Temple's bound by hand for the lowest S level of charges −2, −1, +6 with masses 4, 1, ∞

Particles 1, 2 and 3 have charges −2, −1, +6 and masses 4, 1, ∞, and move in continuous space. With ħ = 1,
H = p₁²/8 + p₂²/2 − 12/r₁ − 6/r₂ + 2/r₁₂,
where r₁ and r₂ are measured from particle 3.
The S sector has L = 0 and even parity. Its continuum starts at E∞ = −288, the 1s energy of the pair (1, 3). Enclose its lowest level E₁ with a single exponential, relative to the binding energy B = E∞ − E₁.

Bounds are rounded outwards (lower ones down, upper ones up). Gaps and the final percentages come from the printed numbers.

The next level. Removing the positive term 2/r₁₂ lowers the first levels to −306 (1s1s), −292.5 (1s2s) and −290 (1s3s). On 1s1s and 1s2s, r₁₂ has the matrix D ≈ [0.25256, −0.092588; −0.092588, 1.0006], and by Cauchy–Schwarz 1/r₁₂ is at least the operator that is D⁻¹ on them and 0 elsewhere (Bazley's projection). Adding 2D⁻¹ to their energies gives [−297.803, 0.758; 0.758, −290.431], with eigenvalues −297.880 and −290.354. 1s3s and the higher states stay put, so, rounding down, E₂ ≥ −290.36. With no level in between, (H − E₁)(H + 290.36) ≥ 0, which is Temple's E₁ ≥ ⟨H⟩ − σ²/(−290.36 − ⟨H⟩) for a state with ⟨H⟩ < −290.36 and variance σ².

An uncorrelated function. Take φ = exp(−48r₁ − 3.8r₂), with θᵢ the angle at particle i:
Hφ/φ = −295.22 − 2.2/r₂ + 2/r₁₂.
Here ⟨1/r₂⟩ = 3.8 and ⟨1/r₁₂⟩ ≈ 3.7606, so ⟨H⟩ ≈ −295.220 − 8.360 + 7.521 = −296.059, which rounds up to −296.05. Also ⟨1/r₁₂²⟩ ≈ 27.558, ⟨1/r₂²⟩ = 28.88 and ⟨1/(r₂r₁₂)⟩ ≈ 25.780. The covariances of 1/r₂ and 1/r₁₂ are
[14.440, 11.490; 11.490, 13.416].
Weighted by the coefficients in Hφ/φ, the diagonal gives 69.89 + 53.66 and the cross terms −101.11, so σ² ≈ 22.44. Subtracting 22.44/5.69 gives −300.00 ≤ E₁ ≤ −296.05.

A correlated function. Take φ = exp(−48r₁ − 4.4r₂ + 0.3r₁₂):
Hφ/φ ≈ −297.7363 − 1.6/r₂ + 1.625/r₁₂ + 3.6 cos θ₁ + 1.32 cos θ₂.
Here ⟨1/r₂⟩ ≈ 4.1036, ⟨1/r₁₂⟩ ≈ 4.0476, ⟨cos θ₁⟩ ≈ 0.090575 and ⟨cos θ₂⟩ ≈ 0.98810, so ⟨H⟩ ≈ −297.7363 − 6.5658 + 6.5774 + 0.3261 + 1.3043 = −296.0943, which rounds up to −296.09. The covariances of 1/r₂, 1/r₁₂, cos θ₁ and cos θ₂ are
[16.911, 13.143, 0.27382, −0.12030; 13.143, 15.392, −0.010325, −0.11263; 0.27382, −0.010325, 0.33135, −0.0023465; −0.12030, −0.11263, −0.0023465, 0.0027274].
Weighted by the coefficients in Hφ/φ, the diagonal gives 43.292 + 40.645 + 4.294 + 0.005 and the cross terms −71.616, so σ² ≈ 16.62. Subtracting 16.62/5.73 gives −299.00 ≤ E₁ ≤ −296.09.

For scale, a separate calculation with 111 Hylleraas terms gives −296.10740 ≤ E₁ ≤ −296.10663, whose upper end gives B ≈ 8.11. These are several choices of exp(−αr₁ − βr₂ + γr₁₂), some tuned on a coarse grid:
choice | α, β, γ | E₁ ≤ | σ² | E₁ ≥ | gap/B
hydrogenic | 48, 6, 0 | −294.27 | 125 | −326.3 | 3.9
tuned for ⟨H⟩ at γ = 0 | 48, 4, 0 | −296.09 | 22.45 | −300.01 | 0.48
tuned for Temple at γ = 0 | 48, 3.8, 0 | −296.05 | 22.44 | −300.00 | 0.49
tuned for ⟨H⟩ | 48, 4.2, 0.15 | −296.096 | 18.22 | −299.28 | 0.39
tuned for Temple | 48, 4.4, 0.3 | −296.09 | 16.62 | −299.00 | 0.36
exact cusps | 48, 6, 1.6 | −295.76 | 120.6 | −318.1 | 2.8

One more term, ψ = (1 + t f) exp(−48r₁ − 4.4r₂ + 0.3r₁₂), with t chosen for the lower bound:
f | t | E₁ ≤ | σ² | E₁ ≥ | gap/B
r₁₂² | −0.16 | −296.08 | 15.6 | −298.81 | 0.34
r₁r₂ cos θ₃ | 0.5 | −296.09 | 14.4 | −298.61 | 0.31
r₂² | 1.9 | −295.49 | 15.034 | −298.43 | 0.36
The table leaves out f = r₁₂, (r₁ − r₂)², r₁r₂, r₁, r₂ and (r₁₂ − r₂), each of which removes under 3% of the lower bound's error. For f = r₂², in Lehmann's form, E₁ ≥ −290.36 + ‖(H + 290.36)ψ‖²/⟨ψ|H + 290.36|ψ⟩ ≈ −290.36 − (49.50 + 13.26t + 1.858t²)/(5.734 + 2.082t + 0.1127t²), which at t = 1.9 is at least −298.43.

Measured from −296.10663, that function's upper bound is 7.6% of B higher and its lower bound 29% lower, against 120% without repulsion. Bazley's small matrix itself gives E₁ ≥ −297.89, which is 22% lower, and so beats every Temple bound from these one- and two-term functions.